Building a superpotential for the isochrone potential in two dimensions, one function at a time

In the continuum in two dimensions, H = −½∇² + V(r) (ħ = 1, unit mass), with V(r) = −1/(1 + √(1 + r²)). Bound the lowest level E with m = 0 and with |m| = 1 by factorizing H. Errors are relative to the binding energy.

Bounds are rounded outwards (lower ones down, upper ones up). Errors come from the printed numbers, unless stated otherwise.

For m = 0 and any φ(r), let A = d/dr − 1/(2r) + φ. On reduced radial functions H = ½A†A + L, where L = V + ½(φ′ + φ/r − φ²), so E ≥ inf L (Barta), as A†A ≥ 0. If the solution of Au = 0 has a finite norm and energy, it gives the upper bound ⟨L⟩. Maximizing inf L is a convex problem. Of 27 candidate terms, each step adds the one that does best and can be rounded and proved in interval arithmetic, with near ties going to the shorter formula. A few of the others, picked by rank, are compared with it, using unrounded and uncertified optima. The tables give each step's bounds, L at a few radii, and the time to round and prove the lower bound. Errors are measured from the middle of the node count's interval.

1. Alone, r e^(−0.2r) leaves an error of 3.6%. Using r/√(1 + r²) instead would make it 3.9 times as large, and using r e^(−0.04r²) instead would make it 4.1 times as large. With φ = 0.275r e^(−0.2r), L = 0.275e^(−0.2r) − 0.0275r e^(−0.2r) − 1/(1 + √(1 + r²)) − 0.0378125r²e^(−0.4r) ≥ −0.2436, tightest at r ≈ 0.50 and 4.3.
2. Adding r/(25 + r²) removes 67% of the error. That gain would be 94% as large with r/√(1 + r²), 41% with 1/(10 + r) and under 1% with 1/r. With φ = 0.44r e^(−0.2r) − 3.24r/(25 + r²), L = 0.44e^(−0.2r) − 0.044r e^(−0.2r) − 1/(1 + √(1 + r²)) − 0.0968r²e^(−0.4r) − 3.24/(25 + r²) + 1.4256r²e^(−0.2r)/(25 + r²) − 2.0088r²/(25 + r²)² ≥ −0.2379, tightest at r ≈ 1.1 and 3.5.
3. Adding r e^(−r) removes 60% of the error. That gain would be 74% as large with r/√(0.25 + r²), under 1% with 1/√r and under 1% with a constant. With φ = 0.9r e^(−0.2r) − 11.54r/(25 + r²) − 0.169r e^(−r), φ′ = 0.18(5 − r)e^(−0.2r) + 11.54(5 + r)(r − 5)/(25 + r²)² + 0.169(r − 1)e^(−r) and L ≥ −0.2362, tightest at r ≈ 0.60 and 2.3.

A validated node count gives −0.23509 < E < −0.23508.
step | lower | error | upper | error | L(0.2) | L(0.97) | L(2.1) | L(3.8) | L(7) | time
1 | −0.2436 | 3.6% | u ∉ L² | – | −0.2376 | −0.2375 | −0.2299 | −0.2425 | −0.2162 | 20 ms
2 | −0.2379 | 1.2% | u ∉ L² | – | −0.2117 | −0.2375 | −0.2365 | −0.2377 | −0.2088 | 30 ms
3 | −0.2362 | 0.47% | u ∉ L² | – | −0.2337 | −0.2356 | −0.2361 | −0.2359 | −0.2158 | 70 ms

Refitting without one term multiplies the final unrounded error by 4.6 (r e^(−0.2r)), 3.4 (r/(25 + r²)) and 2.6 (r e^(−r)). At step 3 the dual optimum (uncertified), the lowest-energy distribution that these terms can't rule out, puts probabilities 0.229, 0.605 and 0.166 at r ≈ 0.629, 2.37 and 4.15. Its ⟨r⟩ ≈ 2.27 and ⟨V⟩ ≈ −0.306 compare with the true 2.36 and −0.307.

For |m| = 1, L = V + ½(φ′ + 3φ/r − φ²).

1. Alone, r/√(1 + r²) leaves an error of 8.9%. Using r e^(−0.2r) instead would make it about the same, and using a constant instead would make it 1.3 times as large. With φ = 0.4r/√(1 + r²), L = 0.8/√(1 + r²) − 1/(1 + √(1 + r²)) − 0.08r²/(1 + r²) − 0.2r²/(1 + r²)^(3/2) ≥ −0.1224, tightest at r ≈ 4.3. Here u = r^(3/2) exp(−0.4√(1 + r²)).
2. Adding r/√(25 + r²) removes 89% of the error. That gain would be 95% as large with r e^(−0.1r). With φ = 0.22r/√(1 + r²) + 0.223r/√(25 + r²), L = 0.44/√(1 + r²) − 1/(1 + √(1 + r²)) + 0.446/√(25 + r²) − 0.0242r²/(1 + r²) − 0.04906r²/√(25 + 26r² + r⁴) − 0.0248645r²/(25 + r²) − 0.11r²/(1 + r²)^(3/2) − 0.1115r²/(25 + r²)^(3/2) ≥ −0.1135, tightest at r ≈ 2.9 and 7.9. Here u = r^(3/2) exp(−0.223√(25 + r²) − 0.22√(1 + r²)).
3. Adding r/(1 + r²) removes 74% of the error. That gain would be 51% as large with r e^(−r). With φ = 0.29r/√(1 + r²) + 0.1548r/√(25 + r²) − 0.127r/(1 + r²), φ′ = 0.29/(1 + r²)^(3/2) + 3.87/(25 + r²)^(3/2) + 0.127(1 + r)(r − 1)/(1 + r²)² and L ≥ −0.11266, tightest at r ≈ 2.8 and 6.6.

A validated node count gives −0.11235969 < E < −0.11235968.
step | lower | error | upper | error | L(1) | L(2.9) | L(5) | L(7.7) | L(10) | time
1 | −0.1224 | 8.9% | −0.1111 | 1.1% | 0.0408 | −0.1148 | −0.1217 | −0.1151 | −0.1098 | 20 ms
2 | −0.1135 | 1.0% | −0.112327 | 0.029% | −0.0752 | −0.1133 | −0.1129 | −0.1134 | −0.1132 | 50 ms
3 | −0.11266 | 0.27% | −0.1123581 | 0.0014% | −0.10525 | −0.11264 | −0.11255 | −0.11259 | −0.11207 | 80 ms

At step 2 the dual optimum (uncertified), the lowest-energy distribution that these terms can't rule out, puts probabilities 0.50 and 0.50 at r ≈ 2.85 and 7.93. Its ⟨r⟩ ≈ 5.39 and ⟨V⟩ ≈ −0.180 compare with the true 5.30 and −0.178.